Barta's bound for the XY model on a polyhedron of 14 quadrilaterals and 2 hexagons

For 20 spins 1/2, H = Σ (SᵢˣSⱼˣ + SᵢʸSⱼʸ) over 34 bonds: the path 1–2–…–20, 1–4, 1–6, 2–7, 3–8, 5–8, 5–20, 6–19, 7–10, 9–12, 11–14, 11–18, 12–17, 13–16, 15–18, 17–20. Bound the lowest energy E with total Sᶻ = 0, and the step from E to the lowest energy with Sᶻ = 1.

Bounds are rounded outwards (lower ones down, upper ones up) unless marked “about”, and the stars' minima are rounded down. Errors and the step's range come from the printed bounds.

Rotating the sublattice {1,3,5,7,9,11,13,15,17,19} by π about z (Marshall) makes every exchange element −1/2, so E ≥ min Hψ/ψ for any ψ > 0 on the 184,756 configurations with 10 spins down. If a counts antiparallel bonds, ψ = 1 has Hψ/ψ = −0.5a. As a is at most 34 and averages 34×2×10×10/(20×19) = 340/19, −17 ≤ E ≤ −8.947.

Take ψ = tᵃ with t = 1.12. Exchanging an antiparallel bond's spins adds −½t^(the change in a) to the diagonal energy. The worst configuration at 15 of the 27 values of a:
a | configurations | down spins of the worst | Hψ/ψ
34 | 2 | {1,3,5,7,9,11,13,15,17,19} | −½(10t⁻⁴ + 16t⁻⁵ + 8t⁻⁶) ≥ −9.744
29 | 32 | {1,3,5,6,7,9,11,13,15,17} | −½(t⁵ + t⁻¹ + 2t⁻² + 5t⁻³ + 11t⁻⁴ + 7t⁻⁵ + 2t⁻⁶) ≥ −9.893
27 | 240 | {2,4,5,6,7,9,11,13,15,17} | −½(t³ + t + 4 + 2t⁻¹ + 2t⁻² + 3t⁻³ + 7t⁻⁴ + 5t⁻⁵ + 2t⁻⁶) ≥ −10.170
25 | 1088 | {1,3,5,6,8,10,11,13,15,17} | −½(t³ + 2t + 5 + 2t⁻¹ + 4t⁻² + 4t⁻³ + 6t⁻⁴ + t⁻⁵) ≥ −10.424
23 | 4736 | {2,4,5,6,7,9,13,14,17,18} | −½(4t + 7 + 6t⁻¹ + 4t⁻² + 2t⁻³) ≥ −10.725
22 | 8284 | {1,3,6,8,9,11,14,16,17,19} | −½(4t² + 10 + 4t⁻¹ + 4t⁻²) ≥ −10.889
21 | 13,376 | {1,3,5,6,8,10,11,14,16,17} | −½(t³ + 2t² + 2t + 11 + 3t⁻¹ + 2t⁻²) ≥ −10.714
19 | 24,640 | {3,4,6,7,10,12,13,15,16,19} | −½(t³ + 4t² + 7t + 6 + t⁻¹) ≥ −10.578
17 | 25,776 | {1,3,6,8,9,12,13,14,15,19} | −½(2t⁴ + t³ + 7t² + 2t + 5) ≥ −10.287
15 | 15,824 | {1,4,5,6,9,10,12,13,15,16} | −½(2t⁴ + 5t³ + 5t² + 2t + 1) ≥ −9.842
13 | 5248 | {1,4,5,6,8,9,11,12,13,14} | −½(t⁶ + t⁵ + 4t⁴ + t³ + 4t² + 2t) ≥ −9.347
11 | 1104 | {1,2,6,7,10,11,13,14,15,16} | −½(t⁶ + t⁵ + 4t⁴ + 3t³ + 2t²) ≥ −8.377
9 | 144 | {2,3,4,5,7…12} | −½(3t⁴ + 3t³ + 3t²) ≥ −6.350
7 | 16 | {1…8,10,11} | −½(2t⁵ + t³ + 3t² + t) ≥ −4.907
4 | 4 | {1…10} | −½(4t⁵) ≥ −3.525
The other values of a give at least −10.768, so E ≥ −10.889. Raising t worsens the row a = 22, and lowering it a = 23. Numerically, those values of a hold 12% and 8.9% of the true state's weight.

For comparison, a star of d bonds with Sᶻ = m has its lowest level at −Δ/4 − ½√((d+1)²/4 + (Δ² − 1)m²) if |m| ≤ (d − 1)/2, where Δ = 0 is the zz coupling. Its polarized states, at Δd/4, lie higher. H is the sum of the stars of 3 and 4 bonds around {1,3,5,7,9,11,13,15,17,19}, with the minima −4/4 and −½√(2.5² − 1×0.5²), so E ≥ −6×1 − 4×1.225 = −10.9.

The eigenvector certifies −9.71488 ≤ E ≤ −9.71487. Barta's and Rayleigh's bounds, each optimized, with parameters counted after symmetry and errors relative to that upper end:
  tᵃ (1 parameter, 0.4 s): −10.889 (12%) and −9.539 (1.8%)
  a factor per bond (7 parameters, 0.5 s): −10.794 (11%) and −9.554 (1.7%)
  + pairs at distance 2 (15 parameters, 1 s): −10.238 (5.4%) and −9.663 (0.53%)
  + all pairs (30 parameters, 2 s): −10.017 (3.1%) and −9.7067 (0.084%)
Rayleigh's best t is about 1.153, and at its unrounded value Barta's bound is about −11.1.

With 9 spins down, such functions give [−9.872, −9.5988]. So by them alone the step lies between −9.872 + 9.7067 = −0.1653 and −9.5988 + 10.017 = 0.4182, which doesn't even show its sign. That sector's eigenvector certifies [−9.60480, −9.60479], and the two eigenvectors narrow the difference to [0.11007, 0.11009].